Ranking 4 shapes of H₆⁵⁺

Shape I: Sites 1–6 are fixed at (0,0,1), (1,0,0), (1,0,1), (1,1,1), (2,0,0) and (2,1,1), in units of 1.4.
Shape II: Sites 1–6 are fixed at (0,0,1), (0,1,0), (0,1,1), (1,1,1), (2,1,1) and (2,2,1), in units of 1.4.
Shape III: Sites 1–6 are fixed at (0,0,0), (0,0,1), (0,1,0), (1,0,1), (1,1,1) and (2,1,1), in units of 1.4.
Shape IV: Sites 1–6 are fixed at (0,0,0), (1,0,0), (1,0,1), (2,0,1), (2,1,1) and (3,1,1), in units of 1.4.
Each site holds a proton. An electron in ℝ³ has H = −½Δ − Σ Zᵢ/rᵢ in atomic units, Zᵢ being the 6 charges and rᵢ its distances to them. How do I, II, III and IV rank by the ground energy E, and by E + U with the nuclear repulsion U?

Bounds are rounded outwards (lower ones down, upper ones up). Differences and the percentage come from the printed bounds.

First, each one's point group, its repulsion, and the upper bound from an atomic orbital exp(−Zᵢrᵢ) on the best site:
I (Cs): U = 5/1.4 + 6/√3.92 + 2/√5.88 + 2/√9.8 is in [8.065548, 8.065549]. Site 3 feels the potential 3/1.4 + 2/1.98 ≈ 3.15, and gives E ≤ −3.28.
II (C₁): U = 5/1.4 + 4/√3.92 + 1/2.8 + 3/√9.8 + 1/√11.76 + 1/√15.68 is in [7.451335, 7.451336]. Site 4 feels the potential 2/1.4 + 3/1.98 ≈ 2.94, and gives E ≤ −3.14.
III (C₁): U = 5/1.4 + 5/√3.92 + 2/√5.88 + 2/√9.8 + 1/√11.76 is in [7.852078, 7.852079]. Site 4 feels the potential 2/1.4 + 2/1.98 + 1/2.42 ≈ 2.85, and gives E ≤ −3.07.
IV (C₂): U = 5/1.4 + 4/√3.92 + 1/√5.88 + 2/√9.8 + 2/√11.76 + 1/√21.56 is in [7.441580, 7.441581]. Site 3 feels the potential 2/1.4 + 2/1.98 + 1/3.13 ≈ 2.76, and gives E ≤ −2.98.

By Lieb's monotonicity theorem, E can't fall if none of the 15 distances shrinks.
E(III) ≤ E(IV): sending III's sites 1–6 to IV's 2, 3, 1, 4, 5, 6 stretches R₃₄ from 2.42 to 3.13, R₃₅ from 1.98 to 3.43 and R₃₆ from 3.13 to 4.64.

Write E = −k²/2. Relative to −½Δ + k²/2, each k/rᵢ has the eigenvalue 1/n on the nth shell of Sturmians (hydrogen orbitals with exponent k) about its site. Raising these to 1/(N+1) past shell N can only strengthen the attraction, and dropping them only weaken it, so finite matrices enclose E (Birman–Schwinger). The table has these enclosures, and how many of the 6 pairs they order.
N | I | II | III | IV | by E | by E+U | time
2 | [−4.22, −2.59] | [−4.14, −2.34] | [−4.18, −2.50] | [−4.14, −2.35] | 0 | 0 | 40 ms
4 | [−3.80, −3.65] | [−3.56, −3.27] | [−3.69, −3.48] | [−3.55, −3.24] | 2 | 2 | 0.1 s
6 | [−3.773, −3.746] | [−3.507, −3.460] | [−3.652, −3.618] | [−3.502, −3.447] | 5 | 5 | 0.3 s
8 | [−3.768, −3.755] | [−3.499, −3.482] | [−3.646, −3.632] | [−3.493, −3.474] | 5 | 5 | 1.9 s

N = 8 leaves open II/IV in E, and II/IV in E + U. The ground state is invariant under its point group, and the same shells give a floor ρ under the second invariant level. So an invariant Gaussian trial function with variance σ² has Temple's E ≥ ⟨H⟩ − σ²/(ρ − ⟨H⟩).
II: 678 functions (16 s) give E ≤ ⟨H⟩ ≤ −3.4931560 and σ² ≤ 5.20×10⁻⁵; with ρ = −2.95, E(II) ≥ −3.4931560 − 5.20×10⁻⁵/0.543156 ≥ −3.493252.
IV: 339 functions (8.2 s) give E ≤ ⟨H⟩ ≤ −3.4865816 and σ² ≤ 5.78×10⁻⁵; with ρ = −2.49, E(IV) ≥ −3.4865816 − 5.78×10⁻⁵/0.9965816 ≥ −3.486640.

With the best bounds above, the differences in E are III − I in [0.109, 0.136], II − III in [0.138, 0.153] and IV − II in [0.00651, 0.00668]. So I < III < II < IV. The widest enclosure is 5.2% of the least difference between I and IV, 0.26836. The single orbitals wrongly put II below III. The differences in E + U are II − IV in [0.00308, 0.00324], III − II in [0.247, 0.262] and I − III in [0.077, 0.105]. So IV < II < III < I.